A quadrilateral in the magnetic field B = 0.6

The vertices are (0, 0), (7, 0), (7, 6) and (0, 5). Bound the lowest eigenvalue λ₁ of the continuum (−i∇ − A)², with curl A = B and hard walls.

Bounds, including that on |A|, are rounded outwards (lower ones down, upper ones up). Percentages come from the printed bounds.

The flux is 0.6×38.5/2π = 3.68 quanta. Take A = B(−0.6y + 1.8, 0.4x − 1.4).

corner | A/B | squared
(0, 0) | (1.8, −1.4) | 5.2
(7, 0) | (1.8, 1.4) | 5.2
(7, 6) | (−1.8, 1.4) | 5.2
(0, 5) | (−1.2, −1.4) | 3.4

So |A| ≤ 2.29B, and by the triangle inequality no √λₙ moves faster than 2.29 per unit of B. If the bound so carried for level n exceeds Ritz value n − 1, Lehmann–Goerisch restores tight lower bounds below n. Each step thus spends at least one level. At B = 0, where Lehmann–Goerisch starts the chain from Liu's bound on a higher level, 0.52976 ≤ λ₁ ≤ 0.52977. Each row carries one bound to the next field, checks it against the Ritz value below it, and encloses λ₁ there.

at the old B | new B | carried bound | Ritz | λ₁
λ₂₈ ≥ 10.96 | 0.005 | (√10.96 − 0.01145)² ≥ 10.88 | λ₂₇ ≤ 10.50 | 0.5297 to 0.5298
λ₂₄ ≥ 9.800 | 0.035 | (√9.800 − 0.0687)² ≥ 9.374 | λ₂₃ ≤ 9.102 | 0.5304 to 0.5305
λ₂₃ ≥ 9.031 | 0.04 | (√9.031 − 0.01145)² ≥ 8.962 | λ₂₂ ≤ 8.691 | 0.5307 to 0.5308
λ₂₁ ≥ 8.329 | 0.05 | (√8.329 − 0.0229)² ≥ 8.197 | λ₂₀ ≤ 8.095 | 0.5312 to 0.5313
λ₂₀ ≥ 8.035 | 0.055 | (√8.035 − 0.01145)² ≥ 7.970 | λ₁₉ ≤ 7.818 | 0.5315 to 0.5316
λ₁₈ ≥ 7.533 | 0.07 | (√7.533 − 0.03435)² ≥ 7.345 | λ₁₇ ≤ 7.170 | 0.5326 to 0.5327
λ₁₇ ≥ 7.107 | 0.105 | (√7.107 − 0.08015)² ≥ 6.686 | λ₁₆ ≤ 6.502 | 0.5363 to 0.5364
λ₁₆ ≥ 6.455 | 0.125 | (√6.455 − 0.0458)² ≥ 6.224 | λ₁₅ ≤ 6.163 | 0.5390 to 0.5391
λ₁₅ ≥ 6.128 | 0.145 | (√6.128 − 0.0458)² ≥ 5.903 | λ₁₄ ≤ 5.786 | 0.5422 to 0.5423
λ₁₄ ≥ 5.731 | 0.16 | (√5.731 − 0.03435)² ≥ 5.567 | λ₁₃ ≤ 5.523 | 0.5449 to 0.5450
λ₁₂ ≥ 5.375 | 0.2 | (√5.375 − 0.0916)² ≥ 4.958 | λ₁₁ ≤ 4.897 | 0.5534 to 0.5535
λ₁₁ ≥ 4.873 | 0.27 | (√4.873 − 0.1603)² ≥ 4.190 | λ₁₀ ≤ 4.160 | 0.5726 to 0.5727
λ₁₀ ≥ 4.151 | 0.29 | (√4.151 − 0.0458)² ≥ 3.966 | λ₉ ≤ 3.926 | 0.5790 to 0.5791
λ₉ ≥ 3.901 | 0.315 | (√3.901 − 0.05725)² ≥ 3.678 | λ₈ ≤ 3.645 | 0.5878 to 0.5879
λ₈ ≥ 3.635 | 0.34 | (√3.635 − 0.05725)² ≥ 3.419 | λ₇ ≤ 3.375 | 0.5972 to 0.5973
λ₇ ≥ 3.371 | 0.425 | (√3.371 − 0.19465)² ≥ 2.694 | λ₆ ≤ 2.653 | 0.6340 to 0.6341
λ₆ ≥ 2.650 | 0.45 | (√2.650 − 0.05725)² ≥ 2.466 | λ₅ ≤ 2.444 | 0.6462 to 0.6463
λ₅ ≥ 2.438 | 0.51 | (√2.438 − 0.1374)² ≥ 2.027 | λ₄ ≤ 2.015 | 0.6779 to 0.6780
λ₄ ≥ 2.013 | 0.59 | (√2.013 − 0.1832)² ≥ 1.526 | λ₃ ≤ 1.518 | 0.7252 to 0.7253
λ₃ ≥ 1.515 | 0.6 | (√1.515 − 0.0229)² ≥ 1.459 | λ₂ ≤ 1.031 | 0.731500 to 0.731502

After 20 steps with 461 quintic functions (5.2 s), 0.731500 ≤ λ₁ ≤ 0.731502, a width of 0.00099% of the magnetic shift, which is about 0.731502 − 0.52976 = 0.201742. Also 1.030 ≤ λ₂ ≤ 1.031. The Landau bound λ₁ ≥ B reaches 82% of λ₁, and the diamagnetic bound, which is the field-free 0.52976, reaches 72%. Uncertified, the field-free state has the position covariance C ≈ [1.59, 0.071; 0.071, 0.993], so its shift B² det C/tr C ≈ 0.219 in the best linear gauge is 1.09 times the true one.